Raising a lower bound one Pauli string at a time: 10 electrons in 10 orbitals of dioxirane with its C–H4 and C–H5 bonds stretched to 2.60 Å

Dioxirane (CH₂O₂, SMILES C1OO1, with its heavy atoms numbered from the left), with its C–H4 and C–H5 bonds stretched from 1.09 to 2.60 Å. Bond lengths in Å: C–O2, C–O3 1.36; O2–O3 1.40. We keep 10 electrons in 10 localized RHF/cc-pVDZ orbitals, and freeze the other 14. Filled in the mean field: 1 = σ(O2–O3), 2 = σ(C–O2), 3 = σ(C–O3), 4 = sp(C), 5 = s(H4) − s(H5). Empty: 6 = p(C), 7 = s(H4) + s(H5), 8 = σ*(O2–O3), 9 = σ*(C–O2), 10 = σ*(C–O3).

We keep only the states in which each of the orbital pairs (1, 8), (2, 9), (3, 10), (4, 6) and (5, 7) holds one up and one down electron. Each electron is then a qubit, which is 0 in the first orbital of its pair and 1 in the second. Qubits 1, 2, 3, 4 and 5 are the pairs' up electrons, and 6, 7, 8, 9 and 10 their down electrons. Leaving out states can only raise the energy, so a lower bound for these qubits is not one for the whole active space. In Pauli strings, with rounded coefficients in millihartree and without its constant or any very small terms, H is defined as the average of this sum and its image under the exchange of qubits 1 ↔ 6, 2 ↔ 7, 3 ↔ 8, 4 ↔ 9 and 5 ↔ 10:
−850 Z1 + 72 X2 − 990 Z2 + 72 X3 − 990 Z3 − 316 Z4 − 64 Z5 − 133 X1X2 + 34 X1Z2 + 3 Y1Y2 + 15 Z1X2 − 4 Z1Z2 + 133 X1X3 − 34 X1Z3 − 3 Y1Y3 + 15 Z1X3 − 4 Z1Z3 − 3 Z1Z4 + 215 X1X6 + 16 Z1Z6 − 165 X1X7 + 48 X1Z7 + 21 Z1X7 + 165 X1X8 − 48 X1Z8 + 21 Z1X8 − 3 Z1Z9 + 58 X2X3 − 21 X2Z3 − 21 Z2X3 + 7 Z2Z3 + 15 X2Z4 − 6 Z2Z4 − 2 X2Z5 + 169 X2X7 − 91 X2Z7 + 30 Z2Z7 + 78 X2X8 − 29 X2Z8 − 29 Z2X8 + 11 Z2Z8 + 21 X2Z9 − 16 Z2Z9 + 15 X3Z4 − 6 Z3Z4 − 2 X3Z5 + 169 X3X8 − 91 X3Z8 + 30 Z3Z8 + 21 X3Z9 − 16 Z3Z9 − 64 X4X5 + 6 Y4Y5 + 6 Z4Z5 + 76 X4X9 + 31 Z4Z9 − 2 Z4Z10 + 195 X5X10 + 3 Z5Z10

E₀ is the lowest eigenvalue of this H. Its energy is linear in the moments, the expectation values of Pauli strings. As H is real, we can take the state to be real, so that strings with an odd number of Y's have moment zero. We also average the state over the exchange, so that a string and its image have the same moment. Minimizing ⟨H⟩ over all values of the moments that meet a chosen set of necessary conditions is a semidefinite program, and gives a lower bound (the moment or sum-of-squares hierarchy, or bootstrap).

The conditions that we impose are:
- Box bounds: every moment is within ±1.
- The square O†O has ⟨O†O⟩ ≥ 0 for every real combination O of the operators in a chosen basis, so that their moment matrix ⟨A†B⟩ is positive semidefinite. The basis can hold 1 and any string on one or two qubits, times i if it has an odd number of Y's. Products follow from X² = Y² = Z² = 1, XY = iZ, YZ = iX and ZX = iY. A moment enters the program when it first appears in H or in a condition, so a larger basis can bring new unknowns. So we test a candidate on the known part of its matrix, leaving out the operators whose products with it are new moments.

This H is small enough to diagonalize, so we do that first. To make a trial state, we take the main kets of the exact lowest state, and optimize and round their amplitudes. This trial state, which we don't normalize, gives an upper bound. Its kets give the qubits in order, with Z = 1 on 0 and Z = −1 on 1.
ψ = 100|0000000000⟩ − 74|0000100001⟩ + 12|0001100000⟩ + 12|0000000011⟩ − 11|1000010000⟩ − 11|0001000010⟩ − 10|0000100010⟩ − 10|0001000001⟩ − 8|0100001000⟩ − 8|0010000100⟩ + 8|1000110001⟩ + 8|0001100011⟩ + 6|0100101001⟩ + 6|0010100101⟩ + 4|0100010000⟩ − 4|0010010000⟩ + 4|1000001000⟩ − 4|1000000100⟩ − 3|0100110001⟩ + 3|0010110001⟩ − 3|1000101001⟩ + 3|1000100101⟩ + 2|1100000000⟩ − 2|1010000000⟩ − 2|0010001000⟩ + 2|0000011000⟩ − 2|0100000100⟩ − 2|0000010100⟩ − 2|1100100001⟩ + 2|1010100001⟩ + 2|0010101001⟩ − 2|0000111001⟩ + 2|0100100101⟩ + 2|0000110101⟩ − |0110000000⟩ − |1001110000⟩ − |0101101000⟩ + |1100011000⟩ − |0011100100⟩ + |1010010100⟩ − |0000001100⟩ + |1001010010⟩ + |1000110010⟩ + |0101001010⟩ + |0011000110⟩ + |1001010001⟩ − |1100111001⟩ − |1010110101⟩ − |1000010011⟩ − |1001110011⟩ − |0100001011⟩ − |0010000111⟩
Its energy is U ≈ −3366.747, and its correlation energy, counted from its first ket, is 231. By the gap we mean U minus the lower bound, and by a gain or loss a rise or fall of the lower bound. We also use E₀ to judge our progress and decide when to stop.

We start with these operators in the basis:
Basis: 1, X1, Z1, X2, Z2, X3, Z3, X4, Z4, X5, Z5, X6, Z6, X7, Z7, X8, Z8, X9, Z9, X10, Z10
The bound is then −4088.

At each step we look for single operators or small groups that would rule out the current minimizer, and shortlist them, mainly by cheap estimates that use ψ. We try each candidate by solving again, and keep the one that raises the bound most per operator. Those that we show or work through are picked afterwards: the winner, and a sample that favours large gains and violations. Choices are made before rounding, and ties or very near ties are broken arbitrarily. Gains, losses and computed bounds follow from the rounded gaps, so a very small gain or loss shows as zero. Moments, matrix entries, weights and other diagnostics are each rounded from unrounded values, so they can disagree in the last digits, or show as zero when small. Numbers are computed in floating point unless they are called proved. Proved bounds are rounded outwards, and the windows between them come from the printed numbers, as do percentages. By the minimizer we mean the optimal moments, taken near their analytic centre if they aren't unique.

In tables, O combines the new operators, and perhaps some already in the basis, so that its square has a negative average at the minimizer.

Steps 1 to 5, showing only what we keep:
step | gap | add | O | ⟨O†O⟩ | in ψ | gain
1 | 721 | iY1Z2 | iY1Z2 + 0.9 X1 + 0.9 X2 | −2.2 | 0.85 | 177
2 | 544 | X3Z8 | X3 + 0.7 X8 − 0.7 X3Z8 | −0.81 | 0.39 | 122
3 | 422 | iY4 | X4 + 0.7 iY4 − 0.7 X5 | −0.82 | 0.29 | 107
4 | 315 | iY7Z8 | X7 + 0.8 iY7Z8 + 0.6 X3 | −0.52 | 0.40 | 97
5 | 217.7 | iY1 | X1 + 0.9 iY1 + 0.4 X6 + 0.3 X8 | −0.21 | 0.10 | 62.8

The dual solution is a certificate: it writes ⟨H⟩ as the bound plus nonnegative terms, such as weighted squares. A term's slack is its value in ψ, so the slacks add up to the gap and show where the bound, or ψ, falls short. In a tight certificate, an operator's square can therefore have a large weight only if the operator nearly annihilates ψ. A certificate's split into squares isn't unique, so squares that we quote in different places can come from different splits. If a square averages to −v at the minimizer, forcing it up to zero should raise the bound by about kv²/2, where k is its stiffness. A new operator often gains more than that, since it allows other squares too. One extra solve gives the stiffness of every square: 1/k = gᵀ(∇²Φ)⁻¹g, where g is the gradient of that average with respect to the independent moments, and Φ = −μ Σ log det is the interior-point solver's barrier, summed over the blocks and scalar inequalities, at the central path's point with μ = gap/200.

Step 6. The gap is 154.9. We try 30 candidates, and show 9.
Terms with most slack, taking at most one from each block: the square of X7 + 0.84 X3 + 0.75 iY7Z8 − 0.54 X3Z8 + … with weight 46 has 45.
(a) The minimizer has ⟨Z5⟩ = 1.00 (0.28 in ψ) and ⟨X5X10⟩ = −1. For O = Z5 − X5X10 − 1.4,
⟨O†O⟩ = 3.96 − 2.8⟨Z5⟩ + 2.8⟨X5X10⟩ = 3.96 − 2.80 − 2.80 = −1.64, against 0.49 in ψ.
Adding X5X10 would bring in 9 new moments, and give the enlarged matrix the lowest eigenvalue −0.48, whose eigenvector's square has stiffness 1200, which suggests a gain of 138. It gains 50.2.
(b) For O = X10 + 0.7 X5 + 0.7 iY10,
⟨O†O⟩ = 1.98 + 1.4⟨X5X10⟩ − 1.4⟨Z5⟩ = 1.98 − 1.40 − 1.40 = −0.82, against 0.24 in ψ.
Adding iY10 would bring in 4 new moments, and give eigenvalue −0.42 and stiffness 700, so we expect 62. It gains 43.7.
Gains from other candidates: iY3 → 37.7; iY5 → 49.1; iY5X10 → 46.3; Y5Y10 and Z5Z10 → 50.2; Z5X10 → 43.6; iZ7Y10 → 35.4; iZ8Y10 → 30.1.
We keep X5X10. To see why X5X10 and the constant go together, note that X5X10|0000100001⟩ = |0000000000⟩. These kets have amplitudes −74 and 100 in ψ, so they cancel in X5X10 + 0.74. Its square averages to 0.13 in ψ, against 1.0 for X5X10 alone. The new certificate has X5X10 in the square of X5X10 − 0.15 Z5 − 0.15 Z10 + 1.04, with weight 96.

Step 7. The gap is 104.7. We try 30 candidates, and show 10.
The off-diagonal moments that lower the minimizer's energy most, relative to ψ, are ⟨X2X3⟩ = −0.61 (−0.01 in ψ; coefficient 58 in ⟨H⟩, counting every term with this moment), ⟨X2X7⟩ = −0.30 (−0.15 in ψ; coefficient 169 in ⟨H⟩), ⟨X1X7⟩ = 0.16 (0.07 in ψ; coefficient −165 in ⟨H⟩) and ⟨X1X8⟩ = −0.16 (−0.07 in ψ; coefficient 165 in ⟨H⟩).
The minimizer has ⟨Y4Y5⟩ = −1 (−0.06 in ψ; coefficient 6 in ⟨H⟩) and ⟨Z1Z4⟩ = 0.95. For O = Z9 − 0.7 Z6 − 0.7 iX9Y10,
⟨O†O⟩ = 1.98 − 1.4⟨Z1Z4⟩ + 1.4⟨Y4Y5⟩ = 1.98 − 1.33 − 1.40 = −0.75, against 0.62 in ψ.
Adding iX9Y10 would bring in 5 new moments, and give eigenvalue −0.62 and stiffness 80, so we expect 15. It gains 6.3.
Other candidates:
add | lowest eigenvector of the enlarged matrix | eigenvalue −v | eigenvector's square in ψ | k | kv²/2 | gain
iY3 | 0.6 iY3 − 0.5 iY1 + 0.4 X3 + 0.3 X3Z8 + … | −0.79 | 0.19 | 28 | 8.7 | 37.9
iY7 | 0.6 iY7 + 0.5 X8 + 0.4 X7 − 0.3 iY7Z8 + … | −0.35 | 0.35 | 100 | 6.1 | 56.3
iY1X3 | 0.8 Z3 + 0.5 iY1X3 − 0.1 Z7 − 0.1 Z9 + … | −0.55 | 0.27 | 29 | 4.4 | 3.5
iZ1Y3 | 0.6 iZ1Y3 − 0.5 X1 + 0.4 X3 − 0.2 iY1 + … | −0.71 | 0.13 | 40 | 10 | 13.8
iX4Y5 | 0.7 Z4 − 0.5 iX4Y5 + 0.3 Z5 − 0.1 Z10 + … | −0.63 | 0.30 | 79 | 16 | 6.3
iY4Z5 | 0.7 X5 + 0.5 iY4Z5 + 0.4 X10 − 0.3 X4 + … | −0.46 | 0.32 | 110 | 12 | 5.8
Z4Z9 | 0.5 Z4 + 0.5 Z9 − 0.5 Z4Z9 − 0.5 | −0.20 | 0.045 | 290 | 5.8 | 2.8
iX6Y7, iY6X7, iX7Y8 | 0.6 iX7Y8 − 0.5 iY6X7 + 0.4 Z7 + 0.4 Z8 + … | −0.69 | 0.35 | 39 | 9.3 | 15.2
Y9Y10 | 0.5 Y9Y10 + 0.3 X5X10 − 0.2 Z9 + 0.7 + … | −0.46 | 0.24 | 130 | 14 | 5.7
We keep iY7. Note that iY7|0000000000⟩ = −X7|0000000000⟩. So this ket of ψ is annihilated by iY7 + X7. Its square averages to 0.035 in ψ, against 1.0 for iY7 alone. The new certificate has iY7 in the square of X7 + 0.95 iY7 − 0.25 Z7 + 0.26 + …, with weight 416.

Step 8. The gap is 48.4. We try 30 candidates, and show 11.
Terms with most slack: the square of X1 + 0.98 iY1 + 0.8 iY7 + 0.76 X7 + … with weight 138 has 13; 6.0(1 + ⟨Y4Y5⟩) has 6.
(a) The minimizer has ⟨Y1Y3⟩ = 1 (0.05 in ψ; coefficient −3 in ⟨H⟩), ⟨Z1⟩ = 0.95, ⟨X1X3⟩ = −0.06 and ⟨Z1Z3⟩ = 0.98. For O = X1 − iZ1Y3 + 0.6 iY1 − 0.6 X3,
⟨O†O⟩ = 2.72 − 2⟨Y1Y3⟩ − 1.2⟨Z1⟩ − 1.2⟨X1X3⟩ − 1.2⟨Z1Z3⟩ = 2.72 − 2.00 − 1.14 + 0.07 − 1.18 = −1.53, against 0.34 in ψ.
Adding iZ1Y3 would bring in 4 new moments, and give eigenvalue −0.76 and stiffness 38, so we expect 11. It gains 7.6.
(b) For O = iZ6Y8 − 0.7 X6 + 0.7 X8,
⟨O†O⟩ = 1.98 − 1.4⟨Y1Y3⟩ − 1.4⟨Z1Z3⟩ − 0.98⟨X1X3⟩ = 1.98 − 1.40 − 1.37 + 0.06 = −0.73, against 0.60 in ψ.
Adding iZ6Y8 would bring in 5 new moments, and give eigenvalue −0.62 and stiffness 26, so we expect 5.0. It gains 8.0.
Gains from other candidates: iY3 → 23.3; Y1Y3 → 2.6; iY1Z8 and iY3Z8 → 11.6; iZ3Y9 and iZ3Y10 → 5.5; iX4Y5 → 6.4; Y4Y5 → 5.8; iY4Z7 and iY5Z7 → 5.9; iX9Y10 → 6.4; Y9Y10 → 5.8.
We keep iY3. Note that iY3|0000000000⟩ = −X3|0000000000⟩. So this ket of ψ is annihilated by iY3 + X3. Its square averages to 0.035 in ψ, against 1.0 for iY3 alone. The new certificate has iY3 in the square of X3 + 0.95 iY3 + 0.17 X8 + 0.08 X6 + …, with weight 482.

Step 9. The gap is 25.07. We try 30 candidates, and show 7.
Off the diagonal, the energy is lowered most by ⟨X4X9⟩ = −0.41 (−0.24 in ψ; coefficient 76 in ⟨H⟩), ⟨X4X5⟩ = 0.43 (0.26 in ψ; coefficient −64 in ⟨H⟩), ⟨Y4Y5⟩ = −1 (−0.06 in ψ; coefficient 6 in ⟨H⟩) and ⟨X1X6⟩ = −0.232 (−0.207 in ψ; coefficient 215 in ⟨H⟩).
The minimizer has ⟨Z4Z5⟩ = −0.20 (0.28 in ψ), ⟨X4X9⟩ = −0.41 (−0.24 in ψ; coefficient 76 in ⟨H⟩), ⟨Z2Z9⟩ = 0.941 and ⟨Z2Z10⟩ = 0.08. For O = Z9 − 0.9 Z2 + 0.4 iX4Y9 + 0.3 Z10,
⟨O†O⟩ = 2.06 − 1.8⟨Z2Z9⟩ + 0.8⟨X4X9⟩ + 0.6⟨Z4Z5⟩ − 0.54⟨Z2Z10⟩ = 2.060 − 1.694 − 0.328 − 0.120 − 0.043 = −0.125, against 0.21 in ψ.
Adding iX4Y9 would bring in 6 new moments, and give eigenvalue −0.11 and stiffness 370, so we expect 2.2. It gains 1.38.
Other candidates:
add | eigenvector | −v | in ψ | k | kv²/2 | gain
iX4Y5 | 0.7 Z4 − 0.5 iX4Y5 + 0.3 Z5 − 0.2 Z10 + … | −0.63 | 0.26 | 220 | 44 | 6.17
iY9X10 | 0.6 Z10 + 0.5 Z9 − 0.5 iY9X10 − 0.2 Z5 + … | −0.49 | 0.27 | 160 | 19 | 10.08
iY4X5 | 0.6 Z5 + 0.5 Z4 − 0.5 iY4X5 − 0.2 Z10 + … | −0.49 | 0.27 | 160 | 19 | 10.08
Z4Z5 | 0.5 Z4Z5 − 0.5 Z5 − 0.4 Z4 + 0.6 + … | −0.25 | 0.045 | 47 | 1.5 | 1.23
iX9Y10 | 0.7 Z9 − 0.5 iX9Y10 + 0.3 Z10 − 0.2 Z5 + … | −0.63 | 0.26 | 220 | 44 | 6.17
Y9Y10 | 0.5 Y9Y10 + 0.3 X5X10 − 0.3 Z9 + 0.7 + … | −0.46 | 0.24 | 520 | 55 | 5.84
We keep iY9X10.

Step 10. The gap is 14.99. We try 30 candidates, and show 10.
Off the diagonal, the energy is lowered most by ⟨X4X9⟩ = −0.37 (−0.24 in ψ; coefficient 76 in ⟨H⟩), ⟨X1X6⟩ = −0.232 (−0.207 in ψ; coefficient 215 in ⟨H⟩), ⟨X2X7⟩ = −0.177 (−0.152 in ψ; coefficient 169 in ⟨H⟩) and ⟨X4X5⟩ = 0.31 (0.26 in ψ; coefficient −64 in ⟨H⟩).
add | eigenvector | −v | in ψ | k | kv²/2 | gain
X1Z6 | 0.8 X1 + 0.4 iY1 − 0.4 X1Z6 + 0.2 X6 + … | −0.036 | 0.0069 | 8300 | 5.4 | 1.60
Z1X7, iZ1Y7 | 0.5 iY7 − 0.5 iZ1Y7 + 0.5 X7 − 0.5 Z1X7 + … | −0.019 | 0.0007 | 4000 | 0.72 | 0.70
X2X7 | 0.4 Z2 + 0.4 Z7 − 0.1 X2X7 − 0.8 + … | −0.019 | 0.0053 | 12000 | 2.2 | 1.38
X3Z10, iY3Z10 | 0.5 X3Z10 + 0.5 iY3Z10 − 0.5 X3 − 0.5 iY3 + … | −0.15 | 0.013 | 10 | 0.11 | 0.05
X4X9 | 0.4 Z4 + 0.4 Z9 − 0.3 X4X9 − 0.8 | −0.054 | 0.020 | 2000 | 2.9 | 2.61
X4Z9 | 0.8 X4 + 0.4 iY4 − 0.4 X4Z9 + 0.3 X9 | −0.054 | 0.020 | 2000 | 2.9 | 2.61
Z4Z9 | 0.5 Z4 + 0.5 Z9 − 0.5 Z4Z9 − 0.5 | −0.092 | 0.045 | 750 | 3.2 | 1.76
Z5Z8 | 0.5 Z8 − 0.5 Z5Z8 + 0.5 Z5 − 0.5 + … | −0.15 | 0.014 | 10 | 0.11 | 0.05
iX5Y10 | 0.6 Z10 + 0.5 iX5Y10 + 0.4 Z3 − 0.3 Z7 + … | −0.16 | 0.045 | 12 | 0.15 | 0.76
iY6Z8 | 0.5 iY6Z8 + 0.5 X6 + 0.4 iY7Z8 + 0.3 X3Z8 + … | −0.10 | 0.014 | 270 | 1.4 | 0.58
We keep X4X9. The new certificate has X4X9 in the square of Z4 + Z9 − 0.57 X4X9 − 2.01, with weight 14, and its cross terms with X4X9 supply 32 of the coefficient 76 of ⟨X4X9⟩ in ⟨H⟩.

Step 11. The gap is 12.38. We try 29 candidates, and show 10.
(a) The minimizer has ⟨X4Z5X9⟩ = −0.364 (−0.06 in ψ; coefficient 0 in ⟨H⟩) and ⟨X5X10⟩ = −0.962. For O = Z10 + 0.9 iX5Y10 + 0.4 X4X9,
⟨O†O⟩ = 1.97 + 1.8⟨X5X10⟩ + 0.8⟨X4Z5X9⟩ = 1.970 − 1.732 − 0.291 = −0.053, against 0.20 in ψ.
Adding iX5Y10 would bring in 7 new moments, and give eigenvalue −0.23 and stiffness 18, so we expect 0.48. It gains 1.09.
(b) The minimizer has ⟨Z4X5X9⟩ = −0.58 (−0.20 in ψ; coefficient 0 in ⟨H⟩), ⟨Y4Y5⟩ = −0.33 (−0.06 in ψ; coefficient 6 in ⟨H⟩) and ⟨Z4⟩ = 0.92. For O = X4X9 + 0.8 iY4X9 − 0.6 iY9X10 + 0.5 Z10,
⟨O†O⟩ = 2.25 − 1.6⟨Z4⟩ + 1.2⟨Z4X5X9⟩ + ⟨X4Z5X9⟩ + 0.6⟨Y4Y5⟩ = 2.25 − 1.47 − 0.70 − 0.36 − 0.20 = −0.48, against 0.39 in ψ.
Adding iY4X9 would bring in 6 new moments, and give eigenvalue −0.24 and stiffness 48, so we expect 1.4. It gains 3.30.
Gains from other candidates: X1X6 → 1.36; X1Z6 → 1.45; iY2Z6 → 0.33; Z2X7 → 1.72; Z2Z7 → 0.90; iX4Y9 and X9X10 → 2.55; iY6Z7 → 0.55; Z9X10 → 1.68.
We keep iY4X9. Note that iY4X9|0000000000⟩ = −X4X9|0000000000⟩. So this ket of ψ is annihilated by iY4X9 + X4X9. Its square averages to 0.10 in ψ, against 1.0 for iY4X9 alone. The new certificate has iY4X9 in the square of X4X9 + 0.97 iY4X9 − 0.26 iY9X10 + 0.32 + …, with weight 27.

Step 12. The gap is 9.08. We try 29 candidates, and show 9.
Off the diagonal, the energy is lowered most by ⟨X1X6⟩ = −0.232 (−0.207 in ψ; coefficient 215 in ⟨H⟩), ⟨X2X7⟩ = −0.175 (−0.152 in ψ; coefficient 169 in ⟨H⟩), ⟨X4X5⟩ = 0.30 (0.26 in ψ; coefficient −64 in ⟨H⟩) and ⟨X3Z8⟩ = 0.017 (0.000 in ψ; coefficient −91 in ⟨H⟩).
add | eigenvector | −v | in ψ | k | kv²/2 | gain
iY6 | 0.5 iY6 + 0.5 X6 + 0.4 iY7 + 0.4 X7 + … | −0.092 | 0.0038 | 510 | 2.2 | 0.57
X1X2, iX1Y2 | 0.6 Z1 − 0.6 iX1Y2 − 0.5 X1X2 − 0.3 + … | −0.066 | 0.017 | 450 | 1.0 | 0.43
X1X6 | 0.4 Z1 + 0.4 Z6 − 0.2 X1X6 − 0.8 + … | −0.034 | 0.0086 | 9000 | 5.2 | 1.51
X1Z6 | 0.8 X1 + 0.4 iY1 − 0.4 X1Z6 + 0.2 X6 + … | −0.036 | 0.0069 | 9100 | 5.9 | 1.62
Z2X7 | 0.8 X7 − 0.4 Z2X7 + 0.4 iY7 + 0.3 iY1Z2 + … | −0.024 | 0.0061 | 10000 | 2.9 | 1.76
iZ2Y7 | 0.6 iY7 + 0.5 iY1 − 0.4 iY1Z2 − 0.4 iZ2Y7 + … | −0.027 | 0.014 | 2900 | 1.1 | 0.89
Z3Z5 | 0.5 Z3 − 0.5 Z3Z5 + 0.5 Z5 − 0.5 + … | −0.14 | 0.014 | 5.4 | 0.05 | 0.01
Z3Z10 | 0.5 Z3 − 0.5 Z3Z10 + 0.5 Z10 − 0.5 + … | −0.14 | 0.014 | 5.4 | 0.05 | 0.01
Z5Z8 | 0.5 Z8 − 0.5 Z5Z8 + 0.5 Z5 − 0.5 + … | −0.14 | 0.014 | 5.2 | 0.05 | 0.01
We keep Z2X7. Note that Z2X7|0000000000⟩ = X7|0000000000⟩. So this ket of ψ is annihilated by Z2X7 − X7. Its square averages to 0.035 in ψ, against 1.0 for Z2X7 alone. The new certificate has Z2X7 in the square of X7 + 0.51 iY7 − 0.48 Z2X7 + 0.26 iY1Z2 + …, with weight 64.

Step 13. The gap is 7.32. We try 30 candidates, and show 9.
Terms with most slack: the square of X3 + 0.93 iY3 + 0.63 X7 − 0.78 + … with weight 25 has 1.9.
add | eigenvector | −v | in ψ | k | kv²/2 | gain
X1X6 | 0.4 Z1 + 0.4 Z6 − 0.2 X1X6 − 0.8 + … | −0.033 | 0.0086 | 8900 | 4.8 | 1.44
X1Z6 | 0.8 X1 + 0.4 iY1 − 0.4 X1Z6 + 0.2 X6 + … | −0.035 | 0.0069 | 9000 | 5.5 | 1.55
iY1Z6 | 0.7 iY1 + 0.4 X1 + 0.4 X3 − 0.3 iY1Z6 + … | −0.0075 | 0.027 | 20000 | 0.56 | 0.32
X3X6, iY3X6 | 0.6 Z8 + 0.5 X3X6 + 0.5 iY3X6 − 0.3 Z3 + … | −0.051 | 0.012 | 300 | 0.39 | 0.23
Z3X6 | 0.6 X3Z8 + 0.5 X6 − 0.5 Z3X6 − 0.3 X3 + … | −0.052 | 0.010 | 310 | 0.42 | 0.22
iZ3Y7 | 0.6 X7 + 0.6 iY7 − 0.3 iZ3Y7 + 0.2 iY7Z8 + … | −0.0053 | 0.0038 | 10000 | 0.14 | 0.19
Z5Z8 | 0.5 Z8 − 0.5 Z5Z8 + 0.5 Z5 − 0.5 + … | −0.078 | 0.014 | 4.6 | 0.01 | 0.00
iX5Y10 | 0.5 iX5Y10 + 0.5 Z10 + 0.3 X5X10 + 0.3 Z3 + … | −0.091 | 0.029 | 8.8 | 0.04 | 0.13
X6Z8 | 0.5 X3 − 0.5 X3Z8 + 0.5 X6Z8 − 0.5 X6 + … | −0.10 | 0.009 | 110 | 0.55 | 0.19
We keep X1Z6. The new certificate has X1Z6 in the square of X1 + 0.59 iY1 − 0.4 X1Z6 + 0.22 X6 + …, with weight 35.

Step 14. The gap is 5.77. We try 29 candidates, and show 9.
Off the diagonal, the energy is lowered most by ⟨X4X5⟩ = 0.30 (0.26 in ψ; coefficient −64 in ⟨H⟩), ⟨X1X6⟩ = −0.215 (−0.207 in ψ; coefficient 215 in ⟨H⟩) and ⟨X4X9⟩ = −0.256 (−0.236 in ψ; coefficient 76 in ⟨H⟩).
add | eigenvector | −v | in ψ | k | kv²/2 | gain
iY6 | 0.5 X6 + 0.5 iY6 + 0.4 X3Z8 − 0.4 X3 + … | −0.062 | 0.0050 | 400 | 0.77 | 0.53
Z1Z10 | 0.5 Z1 − 0.5 Z1Z10 + 0.5 Z10 − 0.5 + … | −0.18 | 0.024 | 2.9 | 0.05 | 0.04
iZ2Y6 | 0.5 X3Z8 + 0.5 X6 − 0.4 X3 + 0.4 iZ2Y6 + … | −0.042 | 0.0088 | 380 | 0.34 | 0.20
X3Z7, iY3Z7 | 0.5 X3Z7 + 0.5 iY3Z7 − 0.5 X3 − 0.5 iY3 + … | −0.025 | 0.0007 | 2100 | 0.66 | 0.32
iY3Z8 | 0.8 X3Z8 + 0.5 iY3Z8 + 0.4 iY3 + 0.2 X6 + … | −0.0090 | 0.015 | 5600 | 0.23 | 0.19
Z3X8 | 0.6 X1 + 0.5 Z3X8 − 0.4 X8 + 0.3 iY1 + … | −0.060 | 0.0075 | 500 | 0.90 | 0.35
Z5Z6 | 0.5 Z6 − 0.5 Z5Z6 + 0.5 Z5 − 0.5 + … | −0.18 | 0.024 | 2.9 | 0.05 | 0.04
iX5Y10 | 0.5 Z10 + 0.5 iX5Y10 + 0.4 Z1 + 0.4 Z6 + … | −0.16 | 0.045 | 2.8 | 0.04 | 0.18
Z6X8 | 0.6 X1 − 0.5 X1Z6 + 0.5 Z6X8 − 0.5 X8 + … | −0.10 | 0.015 | 36 | 0.18 | 0.11
We keep iY6.

Step 15. The gap is 5.24. We try 30 candidates, and show 8.
(a) The minimizer has ⟨X2X3Z8⟩ = −0.13 (−0.02 in ψ; coefficient 0 in ⟨H⟩), ⟨Y2Y3⟩ = −0.06 (0.01 in ψ; coefficient 0 in ⟨H⟩), ⟨Z2⟩ = 0.98 and ⟨Z3Z8⟩ = 0.98. For O = X2 + iY2 + iY3 + X3Z8,
⟨O†O⟩ = 4 − 2⟨Z2⟩ + 2⟨X2X3Z8⟩ + 2⟨Y2Y3⟩ − 2⟨Z3Z8⟩ = 4.00 − 1.96 − 0.26 − 0.12 − 1.96 = −0.30, against 0.053 in ψ.
Adding iY2 would bring in 5 new moments, and give eigenvalue −0.11 and stiffness 72, so we expect 0.44. It gains 0.32.
(b) The minimizer has ⟨Z1X5X10⟩ = −0.992 (−0.93 in ψ; coefficient 0 in ⟨H⟩) and ⟨Z5⟩ = 0.27. For O = Z1 + X5X10 − 0.3 Z1Z10,
⟨O†O⟩ = 2.09 + 2⟨Z1X5X10⟩ − 0.6⟨Z5⟩ = 2.090 − 1.984 − 0.162 = −0.056, against 0.067 in ψ.
Adding Z1Z10 would bring in 20 new moments, and give eigenvalue −0.19 and stiffness 2.7, so we expect 0.05. It gains 0.03.
Gains from other candidates: iY8 → 0.29; X1Z10 and iY1Z10 → 0.04; X2X3 and iX2Y3 → 0.12; iY3Z7 → 0.22; Z3Z7 → 0.19; Z5Z6 → 0.03.
We keep iY2.

Step 16. The gap is 4.92. We try 30 candidates, and show 7.
(a) The minimizer has ⟨Z1Z10⟩ = 0.04 (0.27 in ψ), ⟨Z1X5X10⟩ = −0.99 (−0.93 in ψ; coefficient 0 in ⟨H⟩), ⟨Z5⟩ = 0.27 and ⟨X5X10⟩ = −0.96. For O = X5X10 + 0.9 Z1 + 0.9 iX5Y10 + 0.7 Z10,
⟨O†O⟩ = 3.11 + 1.8⟨Z1X5X10⟩ − 1.8⟨Z5⟩ + 1.26⟨Z1Z10⟩ + 1.26⟨X5X10⟩ = 3.11 − 1.78 − 0.49 + 0.05 − 1.21 = −0.32, against 0.073 in ψ.
Adding iX5Y10 would bring in 10 new moments, and give eigenvalue −0.17 and stiffness 2.7, so we expect 0.04. It gains 0.18.
(b) The minimizer has ⟨Z1X5X10⟩ = −0.994 (−0.93 in ψ; coefficient 0 in ⟨H⟩) and ⟨Z4Z5⟩ = 0.27. For O = iZ1Y10 + X5Z10 − 0.3 X5Z9,
⟨O†O⟩ = 2.09 + 2⟨Z1X5X10⟩ − 0.6⟨Z4Z5⟩ = 2.090 − 1.988 − 0.162 = −0.060, against 0.067 in ψ.
Adding iZ1Y10, X5Z9 and X5Z10 would bring in 47 new moments, and give eigenvalue −0.12 and stiffness 6.3, so we expect 0.05. They gain 0.04, though none of them helps alone.
Gains from other candidates: Z1Z5 → 0.04; Z1Z10 → 0.04; iZ3Y7 → 0.18; Z5Z6 → 0.04; Z6Z10 → 0.04.
We keep iX5Y10.

Step 17. The gap is 4.74. We try 29 candidates, and show 8.
Terms with most slack: the square of X3 + 0.91 iY3 + 0.35 X6 + 0.3 X1 + … with weight 426 has 1.4.
add | eigenvector | −v | in ψ | k | kv²/2 | gain
iY8 | 0.5 iY8 + 0.5 X8 − 0.4 X1Z6 − 0.3 Z2X7 + … | −0.021 | 0.0050 | 180 | 0.04 | 0.15
iY1Z7 | 0.5 X1 + 0.5 iY1 − 0.4 iY1Z7 + 0.3 iY1Z2 + … | −0.0072 | 0.0052 | 2000 | 0.05 | 0.16
Z2Z6 | 0.5 Z2Z6 − 0.5 Z2 − 0.4 Z6 + 0.5 + … | −0.012 | 0.0061 | 450 | 0.03 | 0.03
iY2Z8 | 0.7 iY2 + 0.5 X2 − 0.2 iY2Z8 + 0.2 X3 + … | −0.0033 | 0.0029 | 31000 | 0.17 | 0.17
Z2Z8 | 0.5 Z2 − 0.5 Z2Z8 + 0.4 Z8 − 0.3 + … | −0.022 | 0.0032 | 760 | 0.18 | 0.17
Z3X7 | 0.7 X7 + 0.6 iY7 − 0.2 Z3X7 + 0.1 Z2X7 + … | −0.0028 | 0.0025 | 43000 | 0.17 | 0.16
iZ3Y7 | 0.6 iY7 + 0.6 X7 − 0.3 iZ3Y7 + 0.2 iY7Z8 + … | −0.0039 | 0.0028 | 29000 | 0.22 | 0.18
Z7Z8 | 0.5 X3 − 0.5 Z7Z8 + 0.4 Z7 − 0.4 X3Z8 + … | −0.011 | 0.0036 | 480 | 0.03 | 0.04
We keep iZ3Y7.

Step 18. The gap is 4.56. We try 29 candidates, and show 7.
The minimizer has ⟨Z2Z3Z7⟩ = 0.951 (0.974 in ψ), ⟨Z3⟩ = 0.982 and ⟨Z2Z7⟩ = 0.987. For O = Z2 − Z7 − Z2Z8 + Z7Z8,
⟨O†O⟩ = 4 − 4⟨Z2Z7⟩ − 4⟨Z3⟩ + 4⟨Z2Z3Z7⟩ = 4.000 − 3.948 − 3.928 + 3.804 = −0.072, against 0.0086 in ψ.
Adding Z2Z8 and Z7Z8 would bring in 32 new moments, and give eigenvalue −0.018 and stiffness 280, so we expect 0.05. They gain 0.04, and separately they gain 0.03 and 0.03.
Gains from other candidates: iY8 → 0.16; Z1X6 → 0.07; iX2Y7 → 0.09; iY2X7 → 0.09; Y4Y9 → 0.14; iY4X10 → 0.14.
We keep iY8. The new certificate has iY8 in the square of iY8 + X8 − 0.16 iY2 + 0.11 X3Z8 + …, with weight 250, and its cross terms with iY8 supply 57 of the coefficient 169 of ⟨X3X8⟩ in ⟨H⟩.

Step 19. The gap is 4.40. We try 30 candidates, and show 10.
add | eigenvector | −v | in ψ | k | kv²/2 | gain
iY1Z6 | 0.7 X1Z6 + 0.5 iY1Z6 − 0.3 Z2 + 0.3 Z3 + … | −0.0078 | 0.0062 | 2200 | 0.07 | 0.36
iZ1Y6 | 0.6 X1Z6 − 0.5 X1 + 0.4 iZ1Y6 − 0.3 iY6 + … | −0.0039 | 0.0069 | 4300 | 0.03 | 0.35
Z1Z7 | 0.5 Z1Z7 − 0.4 X6 − 0.4 iY6 − 0.4 Z7 + … | −0.0092 | 0.0046 | 840 | 0.04 | 0.04
Z2Z6 | 0.5 X1 − 0.5 Z2Z6 + 0.4 Z2 + 0.3 Z6 + … | −0.013 | 0.0069 | 500 | 0.04 | 0.06
Y2Y7, Z2Z7 | 0.5 Z2Z7 − 0.5 Z7 − 0.5 Z2 + 0.4 + … | −0.0034 | 0.0020 | 7200 | 0.04 | 0.07
iY2Z7 | 0.5 X7 + 0.4 iY2 − 0.4 iY2Z7 + 0.3 X6 + … | −0.0018 | 0.0033 | 13000 | 0.02 | 0.11
iY3X8 | 0.5 X1 − 0.5 X1Z6 − 0.4 Z3 − 0.1 iY3X8 + … | −0.0076 | 0.011 | 810 | 0.02 | 0.09
Z3X8 | 0.5 Z3X8 − 0.4 Z10 − 0.4 iX5Y10 − 0.3 Z9 + … | −0.012 | 0.0031 | 78 | 0.01 | 0.02
Y4Y5 | 0.5 X5X10 + 0.4 X4X9 + 0.03 Y4Y5 + 0.6 + … | −0.00086 | 0.0013 | 83000 | 0.03 | 0.03
Z4Z9 | 0.5 Z4 + 0.4 Z9 − 0.4 Z4Z9 − 0.5 + … | −0.0070 | 0.00085 | 3900 | 0.10 | 0.12
We keep iY1Z6.

With 19 operators added, the bound is −3370.79 and the gap is 4.04. We stop here, because little is left to gain in this way.

To see which of the first 18 choices still matter, we take each out of the final basis in turn:
operators | gain when added | loss if removed now
iY1Z2 | 177 | 0.03
X3Z8 | 122 | 1.71
iY4 | 107 | 0.00
iY7Z8 | 97 | 0.06
iY1 | 62.8 | 0.26
X5X10 | 50.2 | 5.47
iY7 | 56.3 | 1.78
iY3 | 23.3 | 1.73
iY9X10 | 10.08 | 8.41
X4X9 | 2.61 | 5.12
iY4X9 | 3.30 | 2.63
Z2X7 | 1.76 | 1.73
X1Z6 | 1.55 | 0.15
iY6 | 0.53 | 0.54
iY2 | 0.32 | 0.10
iX5Y10 | 0.18 | 0.19
iZ3Y7 | 0.18 | 0.18
iY8 | 0.16 | 0.16

The sum-of-squares certificate for the conditions that we chose, rounded to rational numbers and verified in exact arithmetic, proves E₀ ≥ −3370.79. These are some of its main squares:
weight | operator | slack
381 | X6 + 0.87 iY6 + 0.34 iY1 + 0.31 X1 + … | 0.69
296 | iY2 + 0.98 X2 − 0.12 iY8 + 0.12 Z2X7 + … | 0.58
269 | X8 + 0.98 iY8 + 0.19 iY7 + 0.18 X7 + … | 0.67
219 | X3 + 0.91 iY3 + 0.26 iY7 + 0.23 X7 + … | 0.56
180 | X7 + 0.91 iY7 + 0.16 X2 + 0.13 + … | 0.49
124 | Z9 − 0.26 iY9X10 − 0.22 X4X9 − 0.98 + … | 0.56

With the trial state, we have proved −3370.79 ≤ E₀ ≤ −3366.74, a window of 4.05, or 1.8% of ψ's correlation energy. Our earlier diagonalization gave E₀ ≈ −3369.90, so the lower bound is off by 0.89 and the upper by 3.16.